Choosing N-representability conditions beyond P, Q and G: 7 electrons in 6 orbitals of the radical cation of acetyl fluoride with its C1–C2 bond stretched to 1.80 Å

C₂H₃FO⁺, the radical cation of acetyl fluoride (SMILES CC(=O)F, with its heavy atoms numbered from the left), with its C1–C2 bond stretched from 1.53 to 1.80 Å. Bond lengths in Å: C1–H7 1.10. We keep 7 electrons in 6 delocalized ROHF/6-31G* orbitals of the doublet, named by their main parts, and freeze the other 24. Filled in the mean field: 1 = sp(O), 2 = σ(C1–H7) + σ(C1–C2), 3 = σ(C1–H7) − σ(C1–C2). Half filled: 4 = p(O). Empty: 5 = σ*(C1–C2), 6 = σ*(C1–H7).

H = Σ h_pq E_pq + ½ Σ (pq|rs)(E_pq E_rs − δ_qr E_ps), where E_pq = a_p†a_q + b_p†b_q, and a and b annihilate up and down electrons. Our bounds are for this finite model, defined by these rounded integrals, with h_pq = h_qp, (pq|rs) = (qp|rs) = (rs|pq) and all others zero. Repulsion integrals under 15 were replaced by their mean field. All energies are in millihartree.
h11 = −3775, h22 = −3228, h33 = −2921, h44 = −3351, h55 = −2525, h66 = −1944, h14 = 2, h23 = 162, h24 = 113, h25 = −23, h26 = −79, h34 = −176, h35 = −103, h36 = −90, h45 = 51, h46 = −5, h56 = −19
(11|11) = 912, (11|22) = 269, (11|33) = 234, (11|44) = 684, (11|55) = 258, (11|66) = 168, (22|22) = 536, (22|33) = 464, (22|44) = 335, (22|55) = 517, (22|66) = 434, (33|33) = 509, (33|44) = 286, (33|55) = 450, (33|66) = 524, (44|44) = 685, (44|55) = 326, (44|66) = 214, (55|55) = 575, (55|66) = 422, (66|66) = 636
(14|14) = 94, (23|23) = 134, (24|24) = 47, (25|25) = 97, (26|26) = 50, (34|34) = 41, (35|35) = 58, (36|36) = 111, (45|45) = 33, (56|56) = 22
(11|23) = −76, (11|24) = −97, (11|25) = −18, (11|34) = 112, (11|35) = 18, (11|45) = −80, (22|23) = −18, (22|24) = 62, (22|26) = 41, (22|34) = −39, (22|35) = 45, (22|36) = 34, (22|45) = 16, (22|56) = 22, (33|23) = 75, (33|24) = 31, (33|25) = 20, (33|34) = −47, (33|45) = 30, (44|23) = −85, (44|24) = −81, (44|25) = −20, (44|26) = 15, (44|34) = 98, (44|35) = 26, (44|36) = 22, (44|45) = −68, (55|23) = −36, (55|24) = 68, (55|25) = 25, (55|26) = 59, (55|34) = −47, (55|35) = 17, (55|36) = 80, (55|45) = 35, (66|23) = 147, (66|24) = 31, (66|25) = 67, (66|34) = −60, (66|35) = −42, (66|36) = −29, (66|45) = 55
(12|14) = −19, (13|14) = 20, (14|15) = −18, (23|25) = 60, (23|34) = −19, (23|35) = −47, (23|36) = −23, (23|45) = 32, (24|34) = −37, (24|45) = 19, (25|26) = 26, (25|35) = −46, (25|36) = 23, (25|45) = 40, (26|36) = 66, (34|45) = −23, (35|45) = −26, (35|56) = 18, (36|45) = 16, (36|46) = −15

How cheaply can we bound the energy E of the lowest doublet to within 1? The variational 2-RDM (two-electron reduced density matrix) lower bound, or bootstrap, is a semidefinite program. Its unknowns are the one- and two-body moments (expectation values), and it minimizes ⟨H⟩ under conditions that the true state meets. The moments that it finds, the minimizer, need not be those of any state. They can be taken real, and averaged over spin rotations. For an open shell, averaging over rotations makes the program smaller but the bound weaker. We start with the sum rules ⟨N⟩ = 7, ⟨E_pq N⟩ = 7⟨E_pq⟩ and ⟨S²⟩ = ¾, and with ⟨O†O⟩ ≥ 0 for every O that removes two electrons (the P condition), adds two (Q) or moves one (G). At each step we try further conditions, going on to larger ones, up to a limit, if none gains much. We shortlist them by their results, and from that list keep the cheapest that meets the target, or else the cheapest that gains at least three quarters as much as the best.

For orbital 1, say, n1 = E11, m1 = 2 − n1, q1 = n1 − 1, S1 is its spin, and z1, s1 and d1 project on zero, single and double occupation. A configuration lists the number of electrons in each orbital. The upper bound comes from a truncated configuration-interaction (CI) trial state, here CISD (up to two electrons moved from 222100), at −15246.81. Its main configurations, with their weights rounded down, are 222100 97.4%, 220102 0.42%, 202120 0.39%, 221110 0.29%, 211120 0.28%, 211102 0.28%. We build several such states with the help of full CI, which is affordable here, and pick one with a small error. Full CI also guides the search, by showing how much is left to gain. Numbers are computed in floating point unless they are called proved. Proved bounds are rounded outwards. Unproved energies and gains can be off by 1 in their last digit, as we round them so that they add up. Working uses the printed numbers, an expectation value given without working uses the unrounded moments, and a 0 may be a small number rounded.

Step 1. P, Q and G give −15252.07, which leaves a gap of 5.26. We show a few of the moments, rounded, in units of 10⁻⁴. We mostly pick ones that differ a lot from the trial state's, or that a test below depends on.
moment | meaning | trial state | minimizer
d6 | σ*(C1–H7) doubly occupied | 78 | 95
m2m3 | holes in orbital 2 times holes in orbital 3 | 61 | 198
q4n5 | excess electrons in p(O) times electrons in σ*(C1–C2) | −44 | 37
S4·S6 | spin correlation of p(O) and σ*(C1–H7) | 0 | 38
E53 | an electron from orbital 3 to σ*(C1–C2) | −137 | −126
E52² | a pair from orbital 2 to σ*(C1–C2) | −1240 | −1582
E54² | a pair from p(O) to σ*(C1–C2) | −4 | −11
Against the trial state, the minimizer changes the terms of H that move no electrons by +7.9. Among the others, it saves most on moving a pair from orbital 2 to σ*(C1–C2) (−3.3), then an electron from orbital 3 to σ*(C1–C2) (−2.4), then two electrons from orbitals 2 and 3 to σ*(C1–H7) (−1.9).

Erdahl's T2 condition is ⟨O†O + OO†⟩ ≥ 0 for any sum O of products of a creator followed by two annihilators. The three-body terms cancel. The negative eigenvalues of the whole T2 matrix, over spin orbitals, add up to −4344 in those units, with most weight on products of the orbitals 5†45 (7%), 5†35 (5%), 3†25 (5%) and 3†34 (4%).

To find the numbered tests, we scan thousands of simple inequalities at the minimizer, and pick a few that it breaks, favouring short ones with a large estimated gain.

(1) An odd number of electrons in p(O) leaves a net spin. With Y = q4 and T = S4 − 2 S6, Y + 2Tz is odd, so its square is at least 1, and averaging over rotations gives 3Y² + 4T² ≥ 3.
⟨Y²⟩ = ⟨1 − s4⟩ = 10000 − 9963 = 37
⟨T²⟩ = ⟨¾ s4 + 3 s6 − 4 S4·S6⟩ = ¾(9963) + 3(15) − 4(38) ≈ 7365
⟨3Y² + 4T² − 3⟩ = 3(37) + 4(7365) − 30000 = −429, which is impossible. The trial state gives 140. Mixing in 429/569 ≈ 75% of the trial state would repair it, so alone it can close at most that much of the gap.

(2) An orbital that is empty or doubly occupied acts as a spin ½ (Anderson's pseudospin), which adding a pair flips. W = ¼[(n4 − 1)(n5 − 1) − (E45² + E54²)] is a product of the pseudospins of p(O) and σ*(C1–C2). It is ¼ or −¾ if neither is singly occupied, and otherwise 0. So W ≤ ¼(1 − s4).
⟨¼(1 − s4) − W⟩ = ⟨¼ + ¼ q4 − ¼ s4 − ¼ q4n5 + ½ E54²⟩ = 2500 + ¼(−12) − ¼(9963) − ¼(37) + ½(−11) = −8.5, which is impossible. The trial state gives 9.8.

T2′ extends T2 by letting each of its two squares add its own single annihilators, on any of the same orbitals, to O. Braces limit O to some orbitals. Three sets in braces give the orbitals for each of O's three factors. Doublet or quartet limits O to that spin. We can ask that a few orbitals have a positive reduced density matrix, with only the electron numbers and spins that the other orbitals can complete. Its higher moments are new unknowns, shared with any other condition on those orbitals.
A condition's cost is its number of Lagrange multipliers: one for an equation or inequality, and r(r + 1)/2 for each spin block with r rows, which makes 2034 for P, Q and G. Its least eigenvalue is that of its matrix at the current minimizer, in the moments' units, with a row for each distinct product of operators. Its gain is the rise in the bound when we add it and solve again. A density matrix has a row for each allowed state. Higher moments are chosen to make the least eigenvalue as large as possible, even where kept conditions share them.
To search for good orbitals for a type of condition, we estimate the gains of many choices, solve with up to three of the most promising, and list the best. Other candidates may just take the orbitals of a numbered test. In all we solve with 16 conditions, and list 8.
condition | cost | least eigenvalue | gain
(1) alone | 1 | – | 0.09
density matrix of {4,5} | 15 | −6.8 | 0.20
density matrix of {4,6} | 15 | −17 | 0.14
(2) for every choice of orbitals | 30 | – | 0.04
T2 on {4,5} | 39 | −17 | 0.14
quartet T2 on {3,4,5} | 45 | −43 | 0.41
T2′ on {3,5}†{4}{3,5} | 115 | −48 | 0.46
T2 on {2,3,5}†{4}{2,3,4,5} | 276 | −71 | 1.77
We keep T2 on {2,3,5}†{4}{2,3,4,5}, and the gap falls to 3.49.

Step 2. The unit is now 10⁻⁵.
moment | meaning | trial state | minimizer
d6 | σ*(C1–H7) doubly occupied | 775 | 889
n5n6 | electrons in σ*(C1–C2) times electrons in σ*(C1–H7) | 111 | 742
S4·S6 | spin correlation of p(O) and σ*(C1–H7) | 0 | 266
E52² | a pair from orbital 2 to σ*(C1–C2) | −12403 | −14741
E64m4 | an electron from p(O) to σ*(C1–H7), times holes in p(O) | 484 | 1040

T1 is like T2, but for products of three annihilators. The negative eigenvalues of T1 add up to −5346, led by 256 (13%), 245 (13%), 356 (10%) and 346 (10%). Those of T2 add up to −20898, led by 3†25 (5%), 5†45 (5%), 6†46 (4%) and 2†26 (4%).

(3) This tests the spins and occupations of p(O) and σ*(C1–H7) with the T2 operators u = E64a6, v = E64a4 and w = n6a4, writing (u,v) for ⟨u†v + vu†⟩.
(u,u) = ⟨n6 − d6 − 2 S4·S6⟩ = 1922 − 889 − 2(266) = 501
(v,v) = ⟨½ + ½ q4 − ½ s4 − ½ q4n6⟩ = 50000 + ½(−329) − ½(99428) − ½(149) = 47
(w,w) = ⟨n6 + 2 d6⟩ = 1922 + 2(889) = 3700
(u,v) = ⟨½ E64 − E64n6 − ½ E64m4⟩ = ½(953) − 54 − ½(1040) = −97.5
(u,w) = ⟨−½ n6 − d6⟩ = −½(1922) − 889 = −1850
(v,w) = ⟨½ E64 + ½ E64n6 − ½ E64m4⟩ = ½(953) + ½(54) − ½(1040) = −16.5
For O = 2u + v + w, (O,O) = 4(501) + 47 + 3700 + 4(−97.5) + 4(−1850) + 2(−16.5) = −2072, which is impossible. The trial state gives 388.

(4) An odd number of electrons in p(O) leaves a net spin. With Y = q4 and T = 2 S1 − S4 + 2 S6, Y + 2Tz is odd, so 3Y² + 4T² ≥ 3.
⟨Y²⟩ = ⟨1 − s4⟩ = 100000 − 99428 = 572
⟨T²⟩ = ⟨3 s1 + ¾ s4 + 3 s6 − 4 S1·S4 + 8 S1·S6 − 4 S4·S6⟩ = 3(12) + ¾(99428) + 3(143) − 4(0) + 8(0) − 4(266) = 73972
⟨3Y² + 4T² − 3⟩ = 3(572) + 4(73972) − 300000 = −2396, which is impossible. The trial state gives 1430.

(5) While σ*(C1–H7) holds one electron, the other orbitals have spin 0 or 1, to make ½ in all. Then S6·S = ½(S² + S6² − (S − S6)²) is ¾ or −¼. So S6·S ≤ ¾ s6.
⟨S6·S⟩ = ⟨¾ s6 + S1·S6 + S2·S6 + S3·S6 + S4·S6 + S5·S6⟩ = ¾(143) + 0 + (−14) + (−102) + 266 + (−35) ≈ 222
⟨¾ s6 − S6·S⟩ = ¾(143) − 222 ≈ −115, which is impossible. The trial state gives 85. So alone it can close at most 115/200 ≈ 58% of the gap.

We solve with 14 conditions, and list 9.
condition | cost | least eigenvalue | gain
(5) alone | 1 | – | 0.04
(5) for every choice of orbitals | 6 | – | 0.05
T2 on {6}†{4}{4,6} | 7 | −305 | 0.08
T2 on {4,6} | 39 | −311 | 0.08
density matrix of {1,4,6} | 104 | −32 | 0.10
T2′ on {3,5}†{4}{3,5} | 115 | 3.7 | 0.00
T1 on {2,3,5,6} | 220 | −187 | 0.74
T2 on {4,6}†{5,6}{2,3,5} | 308 | −240 | 0.26
density matrices of {2,4,6}, {3,4,6} and {4,5,6} | 312 | −34 | 0.30
The last addition has cut the gain of T2′ on {3,5}†{4}{3,5} from 0.46 to 0.00. We keep T1 on {2,3,5,6}, and the gap falls to 2.75.

Step 3. The unit is now 10⁻⁴.
moment | meaning | trial state | minimizer
d6 | σ*(C1–H7) doubly occupied | 78 | 86
s4 | p(O) singly occupied | 9969 | 9938
S3·S6 | spin correlation of orbital 3 and σ*(C1–H7) | −5 | −11
S4·S6 | spin correlation of p(O) and σ*(C1–H7) | 0 | 36
E52² | a pair from orbital 2 to σ*(C1–C2) | −1240 | −1373

The negative eigenvalues of T1 add up to −334, led by 346 (19%), 245 (14%), 256 (9%) and 246 (9%). Those of T2 add up to −1181, led by 6†46 (9%), 5†45 (7%), 4†36 (5%) and 5†36 (5%).

(6) An odd number of electrons in p(O) leaves a net spin. With Y = 2 m1 − q4 and T = S4 − 2 S6, Y + 2Tz is odd, so 3Y² + 4T² ≥ 3.
⟨Y²⟩ = ⟨1 + 4 m1 + 8 z1 − s4 − 4 m1q4⟩ = 10000 + 4(6) + 8(2) − 9938 − 4(5) = 82
⟨T²⟩ = ⟨¾ s4 + 3 s6 − 4 S4·S6⟩ = ¾(9938) + 3(14) − 4(36) = 7351.5
⟨3Y² + 4T² − 3⟩ = 3(82) + 4(7351.5) − 30000 = −348, which is impossible. The trial state gives 166. So alone it can close at most 348/514 ≈ 68% of the gap.

(7) The spin of σ*(C1–H7) can't pair fully with orbital 3 and σ*(C1–C2) at once. They have spin j ≤ 1, and its product with a spin ½ is at least −(j + 1)/2. So S6·(S3 + S5) ≥ −s6.
⟨s6 + S3·S6 + S5·S6⟩ = 14 + (−11) + (−9) = −6, which is impossible. The trial state gives 2.8. So alone it can close at most 6/8.8 ≈ 68% of the gap.

We solve with 20 conditions, and list 11.
condition | cost | least eigenvalue | gain
(7) alone | 1 | – | 0.04
(6) alone | 1 | – | 0.13
T2′ on {6}†{4}{4,6} | 29 | −43 | 0.27
T1 on {3,4,6} | 37 | −15 | 0.11
(7) for every choice of orbitals | 60 | – | 0.04
(6) for every choice of orbitals | 120 | – | 0.13
quartet T2 on {3,4,5,6} | 300 | −9.7 | 0.27
density matrices of {2,4,6}, {3,4,6} and {4,5,6} | 312 | −4.3 | 0.38
T2′ on {3,4,5,6}†{6}{2,3,4} | 673 | −46 | 0.36
density matrix of {3,4,5,6} | 846 | −1.4 | 0.94
T1 on {2,3,4,5,6} | 875 | −43 | 1.44
The last addition has raised the gain of the density matrices of {2,4,6}, {3,4,6} and {4,5,6} from 0.30 to 0.38. We keep T1 on {2,3,4,5,6}, and the gap falls to 1.31.

Step 4.
moment | meaning | trial state | minimizer
m3 | holes in orbital 3 | 226 | 250
n5 | electrons in σ*(C1–C2) | 279 | 304
S1·S2 | spin correlation of sp(O) and orbital 2 | 0 | 1
S1·S3 | spin correlation of sp(O) and orbital 3 | 0 | 1
E53 | an electron from orbital 3 to σ*(C1–C2) | −137 | −129
Against the trial state, the minimizer changes the terms of H that move no electrons by +3.12. Among the others, it saves most on moving an electron from orbital 3 to σ*(C1–C2) (−0.56), then a pair from orbital 3 to σ*(C1–H7) (−0.44), then a pair from orbital 3 to σ*(C1–C2) (−0.37).

The negative eigenvalues of T1 add up to −23, led by 136 (17%), 346 (12%), 166 (12%) and 245 (11%). Those of T2 add up to −227, led by 5†45 (9%), 4†25 (6%), 6†36 (4%) and 2†15 (4%).

(8) While sp(O) holds one electron, the other orbitals have spin 0 or 1, to make ½ in all. Then S1·S = ½(S² + S1² − (S − S1)²) is ¾ or −¼. So S1·S ≤ ¾ s1.
⟨S1·S⟩ = ⟨¾ s1 + S1·S2 + S1·S3 + S1·S4 + S1·S5 + S1·S6⟩ = ¾(2) + 1 + 1 + 0 + 1 + 1 = 5.5
⟨¾ s1 − S1·S⟩ = ¾(2) − 5.5 = −4, which is impossible. The trial state gives 0.

We solve with 19 conditions, and list 11.
condition | cost | least eigenvalue | gain
(8) alone | 1 | – | 0.02
(8) for every choice of orbitals | 6 | – | 0.02
T2 on {1,2} | 39 | −0.49 | 0.00
quartet T2 on {2,3,4,5} | 300 | −2.7 | 0.02
T2′ on {2,3,4,5}†{4,5}{4,5} | 310 | −1.3 | 0.00
density matrices of {1,2,4}, {1,3,4}, {1,3,5} and {1,4,5} | 416 | −0.13 | 0.01
density matrix of {2,3,4,5} | 846 | −0.21 | 0.25
density matrix of {3,4,5,6} | 846 | −0.12 | 0.19
T1 on {1,2,3,4,5} | 875 | −1.9 | 0.01
quartet T2 on {2,3,4,5,6} | 1275 | −3.7 | 0.13
density matrices of {2,3,4,5} and {2,3,5,6} | 1692 | −0.22 | 0.47
We keep the density matrices of {2,3,4,5} and {2,3,5,6}, and the gap falls to 0.84.

These four additions cost 3063, and meet the target. Leaving out each addition in turn would lose 0.00, 0.00, 0.10 and 0.47. So T1 on {2,3,4,5,6}, the costliest that the target can spare, could now be dropped, which would save 875 and leave a gap of 0.94. For comparison, P, Q and G would leave 1.25 with all of T1 at a cost of 2695, or 0.58 with all of T2′ at a cost of 30201.

For the member of the multiplet with Sz = S, which S₊ annihilates, instead of the average over rotations, P, Q and G alone would cost 5772 and leave an energy gap of 1.71.

For the conditions that we kept, the Lagrange multipliers write H as a constant plus terms with nonnegative expectation values (a sum-of-squares certificate, too long to print). Rounding them and the trial state, checking in exact arithmetic and rounding the result outwards proves −15247.66 ≤ E ≤ −15246.81.
Evaluating the certificate in the trial state shows where the remaining gap is, rounded so as to add up: 0.11 in P, 0.07 in Q, 0.19 in G, 0.11 in T1 on {2,3,4,5,6} and 0.36 in the density matrices of {2,3,4,5} and {2,3,5,6}. The other conditions have under 0.01 each. Full CI gives −15247.33, so 0.52 of the gap is the trial state's own error.